Inner projections for two particles on a 4-sphere, with Rydberg-dressed repulsion

Two spin-½ fermions on the surface of a 4-sphere in ℝ⁵ have H = −½(∇₁² + ∇₂²) + V, with V = 100/(1 + r⁶) along the chord r, for unit radius. E is the lowest level of symmetry ³Dᵉ, whose states are functions of r times x₁y₁ − x₂y₂.

Bounds are rounded outwards (lower ones down, upper ones up). Gaps come from the printed numbers.

Write the state as f(r) times the free state with orbital momenta 0 and 2. On f, H = 5 + K + V, and means ⟨…⟩ have the weight r⁵(4 − r²)² on [0, 2]. Here Krᵏ = ¼k(k + 10) rᵏ − k(k + 4) rᵏ⁻², so Kr² = −12 + 6r² and Kr³ = −21r + (39/4)r³. Its levels are 0, 6, 14, 24, … ⟨Krᵏ⟩ = 0 and ⟨r⟩ = 320/231 give ⟨r²⟩ = 2, ⟨r³⟩ = 1280/429, ⟨r⁴⟩ = 32/7, ⟨r⁵⟩ = 1024/143, ⟨r⁶⟩ = 80/7, ⟨r⁷⟩ = 4096/221, ⟨r⁸⟩ = 640/21, ⟨r⁹⟩ = 16384/323, ⟨r¹⁰⟩ = 256/3, ⟨r¹¹⟩ = 327680/2261 and ⟨r¹²⟩ = 8192/33.

Schwarz's inequality gives V ≥ |g⟩⟨g|/⟨g²/V⟩ for any g. Choosing g = (K − ε)f makes this weaker repulsion solvable: it lifts as many of K's levels above ε as the quadratic form G = ⟨fg⟩ + ⟨g²/V⟩ has negative directions. Try f = 1, with Kf = 0 and 1/V = (1 + r⁶)/100:
⟨(1 + r⁶)f²⟩ = ⟨1 + r⁶⟩ = 1 + 80/7 = 87/7.
So G = (87/700)ε² − ε, negative from 0 to 8.046. K's next level is 6, so this proves only E − 5 ≥ 6.

At ε = 7.505, two levels must be lifted:
f = 1 − 0.45r² + 0.039r³
g = −2.105 − 0.819r + 0.67725r² + 0.087555r³
⟨fg⟩ ≈ −0.4678
⟨g²/V⟩ ≈ 0.2193;
f = 1 − 4.6r² + 3.8r³
g = 47.695 − 79.8r + 6.923r² + 8.531r³
⟨fg⟩ ≈ ⟨47.695 − 79.8r − 212.474r² + 556.852r³ − 335.0858r⁴ − 12.9352r⁵ + 32.4178r⁶⟩ ≈ −80.2872
⟨g²/V⟩ ≈ ⟨22.74813 − 76.12122r + 70.28425r² − 2.9113871r³ − 13.136197r⁴ + 1.1812023r⁵ + 23.47591r⁶ − 76.12122r⁷ + 70.28425r⁸ − 2.9113871r⁹ − 13.136197r¹⁰ + 1.1812023r¹¹ + 0.72777961r¹²⟩ ≈ 80.2742.
G ≈ [[−0.2485, 0.00587], [0.00587, −0.0130]] is negative definite, so E − 5 ≥ 7.505. Bazley's projection on 1, 2, 4, 8 and 16 of K's eigenfunctions gives 6.000, 7.179, 7.5105, 7.513686 and 7.513717434.

Building f from the first n of 1, r², r³, …, with Rayleigh–Ritz in the same, encloses E − 5. Gaps are relative to V's shift of this level, about 7.51.
n | lower | upper | gap | time
2 | 7.17 | 8.34 | 16% | 10 ms
3 | 7.505 | 7.525 | 0.27% | 0.18 s
4 | 7.505 | 7.520 | 0.20% | 0.096 s
6 | 7.51328 | 7.51391 | 0.0084% | 30 ms
8 | 7.513685 | 7.513728 | 0.00057% | 40 ms
12 | 7.51371720 | 7.51371749 | 3.9×10⁻⁶% | 80 ms
16 | 7.5137174339 | 7.5137174364 | 3.3×10⁻⁸% | 0.16 s
So, with Bazley's lower bound, 12.513717434 ≤ E ≤ 12.5137174364.